A ±J spin glass on the diamond lattice, repeating every 16 sites

The infinite diamond lattice has sites (0,0,0), (1,1,1), repeated with periods (2,2,0), (2,0,2) and (0,2,2), with metric R² = x² + y² + z². Spins σ = ±1 have H = −Σ J σσ′, with bonds on the pairs at R² = 3. The couplings have periods (4,4,0), (4,0,4) and (0,4,4). A cell's sites are a (0,0,0), b (2,2,0), c (1,1,1), d (3,3,1), e (2,0,2), f (0,2,2), g (4,2,2), h (2,4,2), i (3,1,3), j (1,3,3), k (5,3,3), l (3,5,3), m (2,2,4), n (4,4,4), o (3,3,5), p (5,5,5). Two letters name a bond, which may cross into the next cell. Unless listed, J = 1.

Sample 1: J = −1 on bc, cf, dg, dh, ei, fj, fl, gk, hj, hp, im, ln.
Sample 2: J = −1 on cf, eo, gp, no.
Sample 3: J = −1 on aj, ek, gi, gk, gp, hj, hp, no.
Sample 4: J = −1 on bd, bk, cf, fj, gi, gk, hl, ln.

Bound each sample's ground-state energy per cell, E₀, over all configurations of the infinite lattice.

Per cell, E = −S + 2W, where S is the sum of the strengths |J|, and W is that sum over the broken (positive) terms. A loop with a negative product of J is frustrated: it must break a bond. If such loops are weighted so that those through each term add to at most its strength, their total weight is at most W. Those tried here repeat no letter, and loops must close in the infinite lattice.

Sample 1 has S = 32. Its shortest candidates have 6 terms (acflhd, adbkei, adgpmj, adhpmi, bceigd, bcfjhd, bkeofl, ceknlf, eigpno, ekgpmo, fjhpno, fjmpnl), and the best weights give W ≥ 4.
The certificate puts weight 1 on acflhd, bceigd, ekgpmo, fjhpno. So E₀ ≥ −32 + 2·4 = −24.
Setting σ = −1 only on a, c, g, h, i, l, and reversing all spins with each step of (0,4,4), breaks ad, ce, eo, fj, so W = 4 and E₀ = −24. A ground state can break terms with spare strength only at zero density, and here these are ai, aj, bk, bl, im, jm, kn, ln.

Sample 2 has S = 32. Its shortest candidates have 6 terms (aceomj, acflhd, acfomi, adgpmj, aieofj, aigphj, bcfjhd, bdgpnl, bkeofl, bkgphl, ceimjf, ceknlf, eigpno, fjhpno, gimonk, hjmonl), and the best weights give W ≥ 4.
The certificate puts weight 1 on adgpmj, bkeofl, bcfjhd, gimonk. So E₀ ≥ −32 + 2·4 = −24.
Setting σ = +1 on the whole cell breaks cf, eo, gp, no, so W = 4 and E₀ = −24. Strength is spare on ac, ai, ce, ei, hl, hp, ln, np.

Sample 3 has S = 32. Its shortest candidates have 6 terms (aceomj, adbkei, adblfj, adhpmi, aieofj, aigphj, bceigd, bceonl, bcfjhd, bcfonk, bdgpnl, bdhpnk, bkeofl, bkgphl, ceknlf, dgknlh, eigpno, eimpnk, ekgpmo, fjhpno, flhpmo, gimonk), and the best weights give W ≥ 4.
The certificate puts weight 1 on aceomj, bkgphl, bcfjhd, eimpnk. So E₀ ≥ −32 + 2·4 = −24.
Setting σ = −1 only on d, g, h, l, n, p, and reversing all spins with each step of (4,4,0) or (0,4,4), breaks bd, eo, hp, kn, so W = 4 and E₀ = −24. Strength is spare on ad, ai, dg, fl, fo, gi, ln, no.

Sample 4 has S = 32. Its shortest candidates have 6 terms (acbkgi, acblhj, acekgd, acfomi, aieofj, aigphj, bceonl, bcfjhd, bkeofl, bkgphl, dgimjh, dgknlh, eigpno, ekgpmo, fjhpno, flhpmo), and the best weights give W ≥ 4.
The certificate puts weight 1 on acekgd, bcfjhd, eigpno, flhpmo. So E₀ ≥ −32 + 2·4 = −24.
Setting σ = +1 only on b, f, l breaks bc, fo, gi, gk, so W = 4 and E₀ = −24. Strength is spare on ai, aj, bk, bl, im, jm, kn, ln.

All this took 0.3 s, with the cell's loops already listed.